Three charges in a plane, odd under reflection: a lower bound from the local energy, built term by term

Particles 1, 2 and 3 move in the xy plane with masses 1, 1 and 0.2 and charges −1, −1 and 4, and their centre of mass is at rest. The distances of 1 and 2 from 3 are a and b, and from each other u. Throughout, ∇² stands for Σ∇ᵢ²/mᵢ and ∇f·∇g for Σ∇ᵢf·∇ᵢg/mᵢ, summed over the moving particles. E is the lowest level with orbital angular momentum 0 whose spatial wave function is odd under y → −y. In units with ħ = 1, in which the Coulomb energy of unit charges at unit distance is 1,
  H = −∇²/2 + V, with V = −4/a − 4/b + 1/u.
A large variational calculation gives E ≈ −1.16989 (computed), and the continuum for this symmetry starts at −16/27 (the symmetry rules out s orbitals). The task is to prove a lower bound without a basis set.

Use Hylleraas's coordinates s = a + b, t = a − b and u. Let p = ab, and let c = (a² + b² − u²)/(2ab) be the cosine of the angle at 3. So V = 1/u − 4s/p, and the configurations are |t| ≤ u ≤ s. The Cartesian coordinates x₁, y₁, x₂, y₂ are measured from 3. The lowest state is unique and has no nodes beyond those that its symmetry forces, so it is χ times a function of s, t and u that is even in t, where χ = x₁y₂ − y₁x₂. As ∇²χ = 0, ∇²(χf) = χΔf, where Δf = ∇²f + 2∇χ·∇f/χ. Then
  |∇s|² = 12 + 10c, |∇t|² = 12 − 10c, |∇u|² = 2, ∇s·∇t = 0, ∇s·∇u = s(1 − c)/u, ∇t·∇u = t(1 + c)/u, Δs = 18s/p, Δt = −18t/p, Δu = 6/u.

The local energy of φ = χ exp(−S) is
  W = Hφ/φ = V + ΔS/2 − |∇S|²/2.
For any state ψ of this form, integration by parts gives ⟨ψ|H − W|ψ⟩ = ∫|∇ψ − ψ∇φ/φ|²/2 ≥ 0, so E ≥ inf W (Barta's inequality). Here S must be finite inside the region. It may have cusps, but no kink across a surface, which would add a delta function to W. W is concave in the coefficients of S, so optimizing them is a convex problem with one constraint for each configuration, and only a few constraints are active. Adding a multiple of f to S changes W at the rate Δf/2 − ∇S·∇f. It can raise the best bound by at most its coefficient times the sum of these rates, weighted by the active constraints' Lagrange multipliers. Limits are for ε → 0⁺. Where W diverges, the constraint is that its leading coefficient is not negative, and the rates are those of that coefficient. The rates use the printed coefficients. Multipliers and optimized values are only computed. The multipliers add up to 1, apart from those where W diverges, and negligible ones are left out. “Proved” means that W ≥ the bound, with its denominators cleared, was verified rigorously for all configurations by Bernstein subdivision. Proved bounds are rounded down, and the gaps and their percentages come from the bounds and E as printed.

Start with S = αs + βu, for which
  W = (3β + 1)/u − 6α² − β² − αβs(1 − c)/u + (9α − 4)s/p − 5α²c.
With β = 0 and α = 0.445, E ≥ −2.18 is proved, which leaves a gap of 1.0 to the computed E.
At the optimum, the active constraints are:
  (1) s = 2/ε, t = 1/ε, u = 1/ε (both far away, in line on the same side of 3): W → −11α² − β², multiplier 1
  (2) s = 5 + ε, t = 5, u = 5 (particle 2 at 3, in line on the same side of 3): εW → 18α − 8, multiplier 0.54

Each new term comes from a scan of simple ones, with constants sized from the variational wave function. Every candidate in turn is added, with all the coefficients roughly optimized, and one is picked by how much of the gap it closes, with a penalty for a long Δf. The other candidates shown are sampled afterwards, favouring those that gain, but leaving out any that beat it or nearly tie. Pairs of the candidates shown are tried too, though some may be skipped. A pair is kept only if it looks clearly better than those tried that include the term picked and have no tiny coefficient. The search also tries dropping a term that it added earlier, or changing any constant in it. These tries are reported only when they are adopted.

Round 1. About 90 candidates are tried for a term γf, including these:
  f = t²/s, Δf = 4(6 − 5c)/s + 4t²(6 + 5c)/s³ − 54t²/(sp).
  f = u²/(20 + s)², Δf = 16/(20 + s)² + 8s(c − 1)/(20 + s)³ − 36su²/(p(20 + s)³) + 12u²(6 + 5c)/(20 + s)⁴.
  f = st²/(200 + s² + t²), Δf = 4s(6 − 5c)/(200 + s² + t²) − 18st²/(p(200 + s² + t²)) + 8st²(5c − 24)/(200 + s² + t²)² − 36s³t²/(p(200 + s² + t²)²) + 36st⁴/(p(200 + s² + t²)²) + 16s³t²(6 + 5c)/(200 + s² + t²)³ + 16st⁴(6 − 5c)/(200 + s² + t²)³.
  f = t⁴/s³, Δf = 24t²(6 − 5c)/s³ + 24t⁴(6 + 5c)/s⁵ − 126t⁴/(s³p).
  f = ln(5 + a) + ln(5 + b), Δf = 18/(a(5 + a)) − 6/(5 + a)² + 18/(b(5 + b)) − 6/(5 + b)².
With all the coefficients optimized again:
  f | rates at (1), (2) | weighted sum | best γ | bound
  t²/s | 2.4, −54 | −27 | −0.013 | −1.97
  u²/(20 + s)² | 0, −0.058 | −0.031 | no gain (meaning under about 1% of what is left to gain)
  st²/(200 + s² + t²) | 1.17, −1.8 | 0.20 | no gain
  t⁴/s³ | 1.8, −130 | −68 | −0.0032 | −2.09
  ln(5 + a) + ln(5 + b) | 0, 3.6 | 1.9 | 3.2 | −1.52
Keep ln(5 + a) + ln(5 + b), so that S = αs + βu + γ(ln(5 + a) + ln(5 + b)).
With γ = 3, β = 0.4 and α = −0.02, E ≥ −1.53 is proved, which leaves a gap of 0.36.
At the optimum, the active constraint is:
  (1) s = 6.48, t = 3.23, u = 3.69 (37° apart as seen from 3): multiplier 1

Round 2. About 90 candidates are tried for a term δf, including these:
  f = t²/(50 + u²), Δf = 4(6 − 5c)/(50 + u²) − 36t²/(p(50 + u²)) − 8t²(3 + c)/(50 + u²)² + 16t²u²/(50 + u²)³.
  f = t²/u, Δf = −2t²(3 + 2c)/u³ + 4(6 − 5c)/u − 36t²/(up).
  f = t²/(200 + s²), Δf = 4(6 − 5c)/(200 + s²) − 36t²/(p(200 + s²)) − 4t²(6 + 5c)/(200 + s²)² − 36s²t²/(p(200 + s²)²) + 16s²t²(6 + 5c)/(200 + s²)³.
  f = t²/(5 + u), Δf = 4(6 − 5c)/(5 + u) − 36t²/(p(5 + u)) − 2t²(5 + 2c)/(u(5 + u)²) + 4t²/(5 + u)³.
With all the coefficients optimized again:
  f | rate at (1) | best δ | bound
  t²/(50 + u²) | −0.36 | −0.49 | −1.371
  t²/u | −6.3 | −0.040 | −1.337
  t²/(200 + s²) | −0.092 | −2.0 | −1.374
  t²/(5 + u) | −2.6 | −0.078 | −1.345
Keep t²/u, so that S = αs + βu + γ(ln(5 + a) + ln(5 + b)) + δt²/u.
With δ = −0.04, γ = 0.7, β = 0.3 and α = 0.28, E ≥ −1.34 is proved, which leaves a gap of 0.17.
At the optimum, the active constraints are:
  (1) s = 5.3, t = 0, u = 2.9 (66° apart as seen from 3): multiplier 0.72
  (2) s = 13.7, t = 9.5, u = 9.5 (in line on the same side of 3): multiplier 0.28
  (3) s = ε, t = 0, u = ε (both at 3, in line on opposite sides of 3): εW → 36α + 3β + 7.2γ + 22δ − 15, multiplier 0.01
Constraint (1) lies on t = 0, where
  W = −10δ(s² − 2u²)/(s²u) + 4(9α − 4)/s + (3β + 12δ + 1)/u + 36γ/(s(5 + 0.5s)) − 6γ/(5 + 0.5s)² − 11(s² − u²)(α + γ/(5 + 0.5s))²/s² − (αu/s + β + γu/(s(5 + 0.5s)))².

Round 3. About 80 candidates are tried for a term ηf, including these:
  f = ln(50 + a²) + ln(50 + b²), Δf = 48/(50 + a²) − 24a²/(50 + a²)² + 48/(50 + b²) − 24b²/(50 + b²)².
  f = t²/(10 + u)², Δf = 4(6 − 5c)/(10 + u)² − 36t²/(p(10 + u)²) − 4t²(5 + 2c)/(u(10 + u)³) + 12t²/(10 + u)⁴.
  f = s²/(10 + s), Δf = 4(6 + 5c)/(10 + s) + 36s²/(p(10 + s)) − 8s(6 + 5c)/(10 + s)² − 18s³/(p(10 + s)²) + 4s²(6 + 5c)/(10 + s)³.
  f = s²/(20 + s), Δf = 4(6 + 5c)/(20 + s) + 36s²/(p(20 + s)) − 8s(6 + 5c)/(20 + s)² − 18s³/(p(20 + s)²) + 4s²(6 + 5c)/(20 + s)³.
  f = ln(10 + s − u), Δf = −6/(u(10 + s − u)) + 18s/(p(10 + s − u)) − 2(7 + 5c)/(10 + s − u)² + 2s(1 − c)/(u(10 + s − u)²).
  f = u³/s², Δf = 6u(3 + 2c)/s² + 12u³(6 + 5c)/s⁴ − 36u³/(s²p).
With all the coefficients optimized again:
  f | rates at (1), (2), (3) | weighted sum | best η | bound
  ln(50 + a²) + ln(50 + b²) | 0.21, −0.29, 0 | 0.07 | 0.84 | −1.319
  t²/(10 + u)² | 0.048, −0.20, 0 | −0.021 | −0.44 | −1.328
  s²/(10 + s) | 0.74, −2.0, 0 | −0.027 | no gain
  s²/(20 + s) | 0.589, −1.48, 0 | 0.0097 | no gain
  ln(10 + s − u) | −0.012, −0.24, 3.3 | −0.043 | −2.8 | −1.281
  u³/s² | 1.6, 3.5, −63 | 1.5 | 0.023 | −1.319
Keep ln(10 + s − u), so that S = αs + βu + γ(ln(5 + a) + ln(5 + b)) + δt²/u + η ln(10 + s − u).
With η = −3, δ = −0.015, γ = 2.3, β = 0.06 and α = 0.31, E ≥ −1.287 is proved, which leaves a gap of 0.12.
At the optimum, the active constraints are:
  (1) s = 4.4, t = 0, u = 3 (86° apart as seen from 3): multiplier 0.55
  (2) s = 11.6, t = 5.4, u = 5.4 (in line on the same side of 3): multiplier 0.45

Round 4. Try other constants in the term ln(5 + a) + ln(5 + b), written as ln(k + a) + ln(k + b):
  k = 1: −1.365
  k = 2: −1.339
  k = 10: −1.264
Keep k = 10, so that S = αs + βu + γ(ln(10 + a) + ln(10 + b)) + δt²/u + η ln(10 + s − u).
With η = −2.2, δ = −0.022, γ = 4, β = 0.13 and α = 0.227, E ≥ −1.266 is proved, which leaves a gap of 0.096.
At the optimum, the active constraints are:
  (1) s = 7.1, t = 1.3, u = 3.53 (56° apart as seen from 3): multiplier 0.76
  (2) s = 10.5, t = 5.2, u = 5.2 (in line on the same side of 3): multiplier 0.16
  (3) s = 1.7, t = 0, u = 1.7 (in line on opposite sides of 3): multiplier 0.05
  (4) s = 1/ε + 1.2, t = 1/ε, u = 1/ε + 1.2 (particle 1 far away, in line on opposite sides of 3): multiplier 0.03
Constraint (3) lies on s = u, t = 0, where
  W = (360α + 30β + 220δ + 33η − 150)/(10u) + 36γ/(u(10 + 0.5u)) − 6γ/(10 + 0.5u)² − (α + β + γ/(10 + 0.5u))².

Round 5. About 80 candidates are tried for a term ζf, including these:
  f = t²/(30 + s + u), Δf = 4(6 − 5c)/(30 + s + u) − 36t²/(p(30 + s + u)) − 2t²(5 + 2c)/(u(30 + s + u)²) − 18st²/(p(30 + s + u)²) + 4st²(1 − c)/(u(30 + s + u)³) + 4t²(7 + 5c)/(30 + s + u)³.
  f = ln(1 + s − u), Δf = −6/(u(1 + s − u)) + 18s/(p(1 + s − u)) − 2(7 + 5c)/(1 + s − u)² + 2s(1 − c)/(u(1 + s − u)²).
  f = t²u/(20 + s)², Δf = 2t²(5 + 2c)/(u(20 + s)²) + 4u(6 − 5c)/(20 + s)² − 36t²u/(p(20 + s)²) + 4st²(c − 1)/(u(20 + s)³) − 36st²u/(p(20 + s)³) + 12t²u(6 + 5c)/(20 + s)⁴.
  f = t²/(20 + s), Δf = 4(6 − 5c)/(20 + s) − 36t²/(p(20 + s)) − 18st²/(p(20 + s)²) + 4t²(6 + 5c)/(20 + s)³.
  f = u²/s, Δf = 4(3 + c)/s + 4u²(6 + 5c)/s³ − 18u²/(sp).
  f = ln(50 + u²), Δf = 16/(50 + u²) − 8u²/(50 + u²)².
With all the coefficients optimized again:
  f | rates at (1), (2), (3), (4) | weighted sum | best ζ | bound
  t²/(30 + s + u) | 0.099, −0.53, 0.66, −13 | −0.37 | −0.022 | −1.261
  ln(1 + s − u) | −0.71, −0.84, 19, 15 | 0.73 | 0.012 | −1.262
  t²u/(20 + s)² | 0.022, −0.074, 0.079, −49 | −1.5 | −0.0040 | −1.261
  t²/(20 + s) | 0.15, −0.73, 1.0, −34 | −0.97 | −0.0068 | −1.261
  u²/s | 1.06, 1.66, −19.1, −16.1 | −0.37 | no gain
  ln(50 + u²) | 0.014, 0.030, 0.054, 0 | 0.018 | 3.2 | −1.225
Keep ln(50 + u²), so that S = αs + βu + γ(ln(10 + a) + ln(10 + b)) + δt²/u + η ln(10 + s − u) + ζ ln(50 + u²).
With ζ = 3.2, η = −2.5, δ = −0.02, γ = 5.4, β = −0.31 and α = 0.145, E ≥ −1.228 is proved, which leaves a gap of 0.058.
At the optimum, the active constraints are:
  (1) s = 7.8, t = 2.3, u = 4 (52° apart as seen from 3): multiplier 0.887
  (2) s = 8, t = 5.5, u = 8 (in line on opposite sides of 3): multiplier 0.11
  (3) s = 6.3, t = 0, u = 3 (57° apart as seen from 3): multiplier 0.003
  (4) s = ε, t = 0, u = ε (both at 3, in line on opposite sides of 3): εW → 36α + 3β + 3.6γ + 22δ + 3.3η − 15, multiplier 0.017
  (5) s = 1/ε + ε, t = 0, u = ε (particles 1 and 2 together, both far away): εW → 3β + 2δ + 1, multiplier 0.014

Round 6. About 80 candidates are tried for a term κf, including these:
  f = u/(3 + s), Δf = 6/(u(3 + s)) + 2s(c − 1)/(u(3 + s)²) − 18su/(p(3 + s)²) + 4u(6 + 5c)/(3 + s)³.
  f = u²/(20 + s), Δf = 16/(20 + s) + 4s(c − 1)/(20 + s)² − 18su²/(p(20 + s)²) + 4u²(6 + 5c)/(20 + s)³.
  f = ln(1 + s − u).
  f = u²/(10 + s), Δf = 16/(10 + s) + 4s(c − 1)/(10 + s)² − 18su²/(p(10 + s)²) + 4u²(6 + 5c)/(10 + s)³.
With all the coefficients optimized again:
  f | rates at (1), (2), (3), (4), (5) | weighted sum | best κ | bound
  u/(3 + s) | 0.11, −0.57, 0.11, 1, 0 | 0.052 | 0.25 | −1.219
  u²/(20 + s) | 0.11, −1.1, 0.14, 0, 0 | −0.023 | −0.078 | −1.224
  ln(1 + s − u) | −0.74, 8.2, −0.74, 33, 0 | 0.80 | 0.028 | −1.209
  u²/(10 + s) | 0.23, −2.3, 0.26, 0, 0 | −0.048 | −0.062 | −1.224
Keep ln(1 + s − u), so that S = αs + βu + γ(ln(10 + a) + ln(10 + b)) + δt²/u + η ln(10 + s − u) + ζ ln(50 + u²) + κ ln(1 + s − u).
With κ = 0.03, ζ = 3, η = −3.1, δ = −0.02, γ = 5.2, β = −0.32 and α = 0.196, E ≥ −1.211 is proved, which leaves a gap of 0.041.
At the optimum, the active constraints are:
  (1) s = 9.77, t = 3.48, u = 4.83 (43° apart as seen from 3): multiplier 0.62
  (2) s = 3.9, t = 0, u = 2.42 (77° apart as seen from 3): multiplier 0.24
  (3) s = 6.74, t = 3.88, u = 6.19 (122° apart as seen from 3): multiplier 0.14
  (4) s = 1/ε + ε, t = 0, u = ε (particles 1 and 2 together, both far away): εW → 3β + 2δ + 1, multiplier 0.021

Round 7. About 80 candidates are tried for a term νf, including these:
  f = st²/(100 + s² + t²), Δf = 4s(6 − 5c)/(100 + s² + t²) − 18st²/(p(100 + s² + t²)) + 8st²(5c − 24)/(100 + s² + t²)² − 36s³t²/(p(100 + s² + t²)²) + 36st⁴/(p(100 + s² + t²)²) + 16s³t²(6 + 5c)/(100 + s² + t²)³ + 16st⁴(6 − 5c)/(100 + s² + t²)³.
  f = t²/(200 + s²).
  f = ln(20 + u²), Δf = 16/(20 + u²) − 8u²/(20 + u²)².
  f = t²/(20 + s²), Δf = 4(6 − 5c)/(20 + s²) − 36t²/(p(20 + s²)) − 4t²(6 + 5c)/(20 + s²)² − 36s²t²/(p(20 + s²)²) + 16s²t²(6 + 5c)/(20 + s²)³.
  f = u²/s.
With all the coefficients optimized again:
  f | rates at (1), (2), (3), (4) | weighted sum | best ν | bound
  st²/(100 + s² + t²) | −0.39, 0.33, −0.39, 0 | −0.22 | −0.042 | −1.203
  t²/(200 + s²) | −0.012, 0.045, −0.051, 0 | −0.0038 | −0.28 | −1.209
  ln(20 + u²) | −0.0162, 0.114, −0.178, 0 | −0.0076 | −0.42 | −1.207
  t²/(20 + s²) | 0.036, 0.28, −0.33, 0 | 0.043 | 0.030 | −1.209
  u²/s | 1.22, 0.597, −5.17, 0 | 0.18 | 0.020 | −1.208
Keep st²/(100 + s² + t²), so that S = αs + βu + γ(ln(10 + a) + ln(10 + b)) + δt²/u + η ln(10 + s − u) + ζ ln(50 + u²) + κ ln(1 + s − u) + νst²/(100 + s² + t²).
With ν = −0.04, κ = 0.025, ζ = 3.1, η = −2.9, δ = −0.013, γ = 5, β = −0.32 and α = 0.195, E ≥ −1.204 is proved, which leaves a gap of 0.034.

In all, S = 0.195s − 0.32u + 5(ln(10 + a) + ln(10 + b)) − 0.013t²/u − 2.9 ln(10 + s − u) + 3.1 ln(50 + u²) + 0.025 ln(1 + s − u) − 0.04st²/(100 + s² + t²)
gives E ≥ −1.204. The gap is 3.4% of the first one, and 5.9% of the binding energy. Optimized, all the terms give −1.203, and leaving out one that was added earlier would give:
  without ln(10 + a) + ln(10 + b): −1.324
  without t²/u: −1.220
  without ln(10 + s − u): −1.288
  without ln(50 + u²): −1.258
  without ln(1 + s − u): −1.215